Comparing four minima of three electrons on four charges 5/4

Three electrons move in the continuum around fixed charges 5/4, 5/4, 5/4 and 5/4. In atomic units Ĥ has their kinetic energy and all Coulomb energies, including C/R among the centres. E(R) is the lowest level of the symmetry named:
(a) X(1), X(2), X(3) and X(4) lie on a line in that order, with spacing R: ²Σu⁺ (transforming like z) of D∞h
(b) X(2), X(3) and X(4) form an equilateral triangle, at a distance R from X(1) at its centre: ²E′ of D3h
(c) X(1), X(2), X(3) and X(4) go round a square of side R: ²Eu of D4h
(d) X(1), X(2), X(3) and X(4) go round a rhombus of side R, whose angle at X(1) is 60°: ²B₃u of D2h, in the xy plane, with X(1) at (0.87, 0, 0)R and X(2) at (0, 0.50, 0)R
How do their minima over R compare?

Bounds are rounded outwards (lower ones down, upper ones up). Differences between minima and their percentages come from the printed bounds.

At sizes chosen from an uncertified scan of each curve, correlated Gaussians give upper bounds. Lower bounds come from Bazley's projection of the repulsion, or from Temple's inequality weighted by the inverse kinetic energy, with Bazley's bound on the next level of the same symmetry. Near each minimum:

curve | C | enclosures of E at sizes R
(a) | 3·(25/16)/1 + 2·(25/16)/2 + (25/16)/3 ≈ 6.771 | [−2.3214, −2.3065] at 1.5, [−2.3738, −2.3497] at 1.85, [−2.3435, −2.3132] at 2.4
(b) | 3·(25/16)/1 + 3·(25/16)/1.732 ≈ 7.394 | [−2.2357, −2.2202] at 1.75, [−2.2779, −2.2565] at 2.18, [−2.2421, −2.2237] at 3
(c) | 4·(25/16)/1 + 2·(25/16)/1.414 ≈ 8.460 | [−2.20574, −2.19741] at 2, [−2.2289, −2.2185] at 2.38, [−2.2160, −2.1998] at 3
(d) | 5·(25/16)/1 + (25/16)/1.732 ≈ 8.715 | [−2.27599, −2.26902] at 2, [−2.28872, −2.28106] at 2.25, [−2.2771, −2.2662] at 2.65

Scaling lengths by R turns R²Ĥ into a kinetic energy plus R times a fixed potential, so R²E is concave and lies above its chords. The chords through those sizes bound the minimum, and chords through further ones, which are not listed, show that E is higher in the rest of the range given. Where that range is open at one end or both, bounds without the electrons' repulsion cover what remains. A minimum over less than all R may be only local.

curve | sizes solved | range | R at the minimum | minimum | above (a)
(a) | 9 | R ≤ 6.2 | 1.5 to 2.4 | [−2.399, −2.3497] | —
(b) | 10 | R ≤ 5.7 | 1.75 to 3 | [−2.317, −2.2565] | [0.0327, 0.1425] (±63%)
(c) | 11 | R ≤ 6 | 2 to 3 | [−2.252, −2.2185] | [0.0977, 0.1805] (±30%)
(d) | 12 | R ≤ 7.7 | 2 to 2.65 | [−2.2984, −2.28106] | [0.0513, 0.11794] (±39%)

The minima are ordered (a) < {(b), (d)} < (c), with overlapping enclosures in braces. At R = 1.85, (a) is at least 0.0327 below each of the others anywhere in its range. Nothing is proved about other shapes.